Ground-state bootstrap of a circuit of five Josephson junctions on three islands

Superconducting islands 1, 2 and 3 and the ground, 0, are joined by the junctions 1–0 (area 0.5), 1–2 (flux phase π), 1–3, 2–0 and 2–3 (area 2, flux phase π). A junction of the default area, 1, has capacitance C and Josephson energy 2, in units of e²/2C. A further capacitance C joins each of 1–0, 2–0 and 3–0. H = 4nᵀc⁻¹n + V, where c is the capacitance matrix in units of C, nⱼ = −i ∂/∂φⱼ counts Cooper pairs, with no cut-off, and
  V = −cos φ₁ − 2 cos φ₂ − 2 cos(φ₁ − φ₃) + 2 cos(φ₁ − φ₂) + 4 cos(φ₂ − φ₃).
Bound the ground energy E₀ on both sides.

Bounds, including derived ones, are rounded outwards (lower ones down, upper ones up). Gaps and growth factors come from the printed numbers.

Here c = [3.5, −1, −1; −1, 5, −2; −1, −2, 4], so the charging energy is (64n₁² + 48n₁n₂ + 56n₁n₃ + 52n₂² + 64n₂n₃ + 66n₃²)/43. The ground state is invariant under (φ₁, φ₂, φ₃) → (−φ₁, −φ₂, −φ₃). For an angle θ, write i[H, θ] = 2κm with [θ, m] = i, and V′ = i[m, V]. The stationarity of m sin tθ is the recursion 2κt⟨m cos tθ m⟩ = ⟨V′ sin tθ⟩ − ½κt³⟨cos tθ⟩. For instance, at t = 1:
  θ = φ₁: κ = 64/43, m = n₁ + 0.375n₂ + 0.4375n₃, V′ = sin φ₁ + 0.75 sin φ₂ + 1.125 sin(φ₁ − φ₃) − 1.25 sin(φ₁ − φ₂) + 0.25 sin(φ₂ − φ₃)
    ⟨m cos θ m⟩ = (344 − 512⟨cos φ₁⟩ − 430⟨cos φ₂⟩ + 387⟨cos φ₃⟩ − 344⟨cos 2φ₁⟩ − 258⟨cos(φ₁ + φ₂)⟩ + 258⟨cos(φ₁ − φ₂)⟩ − 387⟨cos(2φ₁ − φ₃)⟩ + 430⟨cos(2φ₁ − φ₂)⟩ − 86⟨cos(φ₁ + φ₂ − φ₃)⟩ + 86⟨cos(φ₁ − φ₂ + φ₃)⟩)/2048
  θ = φ₁ − φ₃: κ = 74/43, m = (18n₁ − 4n₂ − 19n₃)/37, V′ = (18 sin φ₁ − 8 sin φ₂ + 74 sin(φ₁ − φ₃) − 44 sin(φ₁ − φ₂) − 60 sin(φ₂ − φ₃))/37
    ⟨m cos θ m⟩ = (1591 + 387⟨cos φ₃⟩ − 1369⟨cos(φ₁ − φ₃)⟩ − 1290⟨cos(φ₁ − φ₂)⟩ − 946⟨cos(φ₂ − φ₃)⟩ − 387⟨cos(2φ₁ − φ₃)⟩ + 172⟨cos(φ₁ + φ₂ − φ₃)⟩ − 172⟨cos(φ₁ − φ₂ − φ₃)⟩ − 1591⟨cos(2φ₁ − 2φ₃)⟩ + 946⟨cos(2φ₁ − φ₂ − φ₃)⟩ + 1290⟨cos(φ₁ + φ₂ − 2φ₃)⟩)/5476

For a real periodic F, H is the local energy ε = (H exp F)/exp F plus a positive form in the operators ∂ⱼ − ∂ⱼF. Take
  F = 0.1 cos φ₁ + 0.6 cos φ₂ + 0.5 cos(φ₁ − φ₃) − 0.5 cos(φ₁ − φ₂) − cos(φ₂ − φ₃)
  ∂₁F = −0.1 sin φ₁ − 0.5 sin(φ₁ − φ₃) + 0.5 sin(φ₁ − φ₂)
  ∂₂F = −0.6 sin φ₂ − 0.5 sin(φ₁ − φ₂) + sin(φ₂ − φ₃)
  ∂₃F = 0.5 sin(φ₁ − φ₃) − sin(φ₂ − φ₃)
  ε = (−5443 − 2820 cos φ₁ − 5280 cos φ₂ + 1020 cos φ₃ + 32 cos 2φ₁ + 144 cos(φ₁ + φ₂) − 6100 cos(φ₁ − φ₃) + 6556 cos(φ₁ − φ₂) + 936 cos 2φ₂ + 12900 cos(φ₂ − φ₃) + 180 cos(2φ₁ − φ₃) − 200 cos(2φ₁ − φ₂) − 200 cos(φ₁ + φ₂ − φ₃) − 40 cos(φ₁ − φ₂ + φ₃) + 240 cos(φ₁ − φ₂ − φ₃) − 840 cos(φ₁ − 2φ₂) − 1200 cos(2φ₂ − φ₃) + 925 cos(2φ₁ − 2φ₃) − 1100 cos(2φ₁ − φ₂ − φ₃) + 850 cos(2φ₁ − 2φ₂) − 1500 cos(φ₁ + φ₂ − 2φ₃) + 1200 cos(φ₁ − 2φ₂ + φ₃) + 2700 cos(2φ₂ − 2φ₃))/4300
A sum of squares proves ε ≥ −5.93, so E₀ ≥ −5.93.

At level L, an operator O combines products of up to L of V's exponentials, and of up to L − 1 with one nⱼ. Every state has ⟨O†O⟩ ≥ 0, and the ground state is stationary and has ⟨O†[H, O]⟩ ≥ 0 too. The least and greatest ⟨H⟩ that they allow bound E₀, by exactly checked semidefinite duals. The gap is from the lower bound to the best trial energy, relative to the zero-point energy, E₀ − min V ≈ 3.70.

L | operators | lower, from ⟨O†O⟩ alone | lower | upper | gap | seconds
1 | 14 | −5.71 | −5.61 | none | 0.085 | 0.1
2 | 78 | −5.328 | −5.3026 | −4.32 | 0.0017 | 15

Trial states give E₀ ≤ −3.73 (a product state) and E₀ ≤ −5.2962 (all |nⱼ| ≤ 9). With constraints left out at level 2:

restriction | lower | distance from the best trial energy grows by
only multiples of one term's angle | −5.308 | ×1.8
no new operator uses φ₁ − φ₂ | −5.310 | ×2.2
no new operator uses φ₂ − φ₃ | −5.318 | ×3.4

The constraints bound other means too. The last two columns are uncertified.

mean of | certified at level 2, with ⟨H⟩ ≤ the trial energy | an optimum of ⟨O†O⟩ ≥ 0 at level 1 | product state
cos φ₁ | [−0.485, −0.430] | −0.41 | −0.70
cos(φ₁ − φ₂) | [−0.734, −0.719] | −0.72 | −0.60
cos(φ₁ − φ₃) | [0.721, 0.735] | 0.73 | 0.56
cos φ₂ | [0.604, 0.663] | 0.65 | 0.85

The mean of −cos φ₁ is provably positive, so that term is frustrated. O = 0.6 sin φ₁ − sin φ₂ − 0.2 sin(φ₁ − φ₃) + 0.2 sin(φ₁ − φ₂) − 0.4 sin(φ₂ − φ₃) has zero mean, ⟨O[H, O]⟩ ≤ 1.392 and ⟨O²⟩ ≥ 1.133, so E₁ − E₀ ≤ 1.229 (diagonalization gives 1.018). With a flux phase of 0 on junction 2–3 instead, level 2 and a trial state put E₀ in [−3.9500, −3.9407], higher by at least 1.34. The harmonic approximation min V + ½Σω, with min V ≈ −9 and ω ≈ 0.80, 3.30, 3.68, gives −5.11, which is provably too high.